The lowest energy per electron in the attractive Hubbard model on the chain of edge-sharing hexagons

Spin-½ electrons move on an infinite one-dimensional lattice with sites A, B, C and D in each cell. Each cell's bonds, with the far end's cell offset in brackets, are of two types:
  α (legs): A–B, C–D, B–A(1), D–C(1)
  β (rungs): A–C
Coordination numbers are 3 for A and C, and 2 for B and D.

  H = −Σ_bonds t T_ij + Σ_sites U d_i,

with T_ij = Σ_σ (c†_iσ c_jσ + h.c.), n_i = n_i↑ + n_i↓ and d_i = n_i↑ n_i↓. Here t = 1 and U = −4. What is the least x = x_c for which H + xN ≥ 0 at every electron number N? Then −x_c is the infimum of the energy per electron.

Bounds are rounded outwards (lower ones down, upper ones up), and Lanczos's values of Δ up; a tiny safety margin can shift even round values. Percentages come from the printed bounds.

A lower bound on x_c. A pair of energy Δ shows that x_c ≥ −Δ/2. At wave number k the one-electron levels solve ε⁴ − (5 + 4 cos k)ε² + 6 + 8 cos k + 2 cos 2k = 0. Apply 2 c†_A↑ c†_A↓ + c†_B↑ c†_B↓ + 2 c†_C↑ c†_C↓ + c†_D↑ c†_D↓, summed over the cells R with phase exp(ikR) at k = 0, to the empty lattice. Lanczos's recursion from this state has the diagonal elements −4, 0, −16/429, ≈0.0096792, ≈0.023505 and squared couplings 10.4, 6.6, ≈9.1921, ≈5.1378. Numbers marked ≈ are rounded from exact fractions, which the later steps use. Two vectors give Δ = −2 − √(4 + 10.4) ≤ −5.7947, and further ones −6.0834, −6.1821 and −6.2023.
A larger basis has every configuration, up to translation, that H reaches in a few steps from a pair within one site. With 160 of them, the lowest Δ is about −6.209 at k = 0, −6.187 at π/6, −6.121 at π/3, −6.017 at π/2, −5.890 at 2π/3, −5.768 at 5π/6 and −5.711 at π. At k = 0 the proved bounds are:
steps | configurations | x_c is at least
1 | 14 | 2.9021
2 | 30 | 3.0437
3 | 48 | 3.0929
4 | 64 | 3.1017
6 | 96 | 3.1045
9 | 144 | 3.1046
12 | 192 | 3.1047
One electron at k = 0 has energy at most −2.5615, so x_c ≥ 2.5615, which is no better.

An upper bound. Spread the terms of one cell of H + xN over equivalent places in a cluster operator h, or in several (I, II, …). The whole is then a positive sum of symmetric copies of these, so if the empty state is lowest in each, it is an exact ground state. The table has the least x for which this was proved, with each type of term's total shared equally and with the shares optimized. In equal sharing, each of several clusters counts once for every symmetric copy that it has per cell. The equivalent sites are A ~ C and B ~ D. Sites are named by position, so B1 is site B of cell 1.
row | sites | bonds | equal weights | optimized | excess over 3.1047 | seconds
(a) | A0 C0; A0 B0 | 1β; 1α | 4.163 | 3.739 | 20% | <0.1
(b) | A0 B0 C0 | 1α 1β | 4.105 | 3.502 | 13% | <0.1
(c) | A0 B0 C0 D0 | 2α 1β | 3.478 | 3.478 | 12% | <0.1
(d) | B0 A1 B1 C1 | 2α 1β | 3.943 | 3.376 | 8.7% | <0.1
(e) | A0 B0 C0 D0 A1 | 3α 1β | 3.586 | 3.314 | 6.7% | 0.2
(f) | A0 B0 A1 B1 C1 | 3α 1β | 3.818 | 3.278 | 5.6% | 0.2
(g) | A0 B0 C0 D0 A1 C1 | 4α 2β | 3.279 | 3.279 | 5.6% | 0.2
(h) | A0 B0 A1 B1 C1 A2 | 4α 1β | 3.893 | 3.229 | 4.0% | 0.4
(i) | A0 B0 C0 D0 A1 B1 C1 | 5α 2β | 3.398 | 3.222 | 3.8% | 2
(j) | A0 B0 D0 A1 B1 C1 D1 | 5α 1β | 3.662 | 3.221 | 3.7% | 1

Row (a), with sites numbered from 1 as listed, has bonds β 12 in I and α 12 in II. At x = 3.74, take
  h on I = −T_12 − 4.584(d_1 + d_2)/2 + 3.452(n_1 + n_2)/2.
  h on II = −4 T_12 − 3.416 d_1 − 8 d_2 + 4.028 n_1 + 7.48 n_2.
With 1, 2, … electrons the lowest levels are all positive: about 0.73, 0.0009, 1.89, 2.32 on I; 1.40, 0.004, 7.51, 11.60 on II. So x_c ≤ 3.74. The table's 3.739 has a separate certificate, not shown, with less rounded coefficients.

Row (b) has bonds α 12, β 13. At x = 3.51, take
  h = −4 T_12 − T_13 − 8.509 d_1 + 0.509 d_3 − 8 d_2 + 6.789 n_1 + 0.231 n_3 + 7.02 n_2.
The levels are all positive: about 0.009, 0.02, 0.65, 1.50, 9.19, 12.08. So x_c ≤ 3.51. The table's 3.502 has a separate certificate.

Row (f) has bonds α 12 23 34, β 35. At x = 3.28, take
  h = −0.819 T_12 − 2.027 T_23 − 1.154 T_34 − T_35 + 0.305 d_1 − 7.137 d_3 − 1.168 d_5 − 6.315 d_2 − 1.685 d_4 + 0.182 n_1 + 5.32 n_3 + 1.058 n_5 + 4.991 n_2 + 1.569 n_4.
The levels are all positive: about 0.006, 0.004, 0.14, 0.45, 1.23, 1.52, 3.36, 4.17, 8.73, 10.24. So x_c ≤ 3.28. The table's 3.278 has a separate certificate.

Row (h) has bonds α 12 23 34 46, β 35. At x = 3.23, take
  h = −1.165(T_12 + T_46)/2 − 2.835(T_23 + T_34)/2 − T_35 − 0.174(d_1 + d_6)/2 − 6.782 d_3 − 1.044 d_5 − 8(d_2 + d_4)/2 + 0.532(n_1 + n_6)/2 + 4.925 n_3 + 1.003 n_5 + 6.46(n_2 + n_4)/2.
The levels are all positive: about 0.10, 0.002, 0.13, 0.19, 0.46, 0.56, 1.74, 2.21, 4.16, 4.77, 8.58, 9.84. So x_c ≤ 3.23. The table's 3.229 has a separate certificate.

Row (j) is best, and equal weights reach only 3.279. Result: 3.1047 ≤ x_c ≤ 3.221. So no larger complex can lie more than 0.1163 per electron below the best of the trial states. The upper bound comes from row (j), by a separate certificate that is not shown.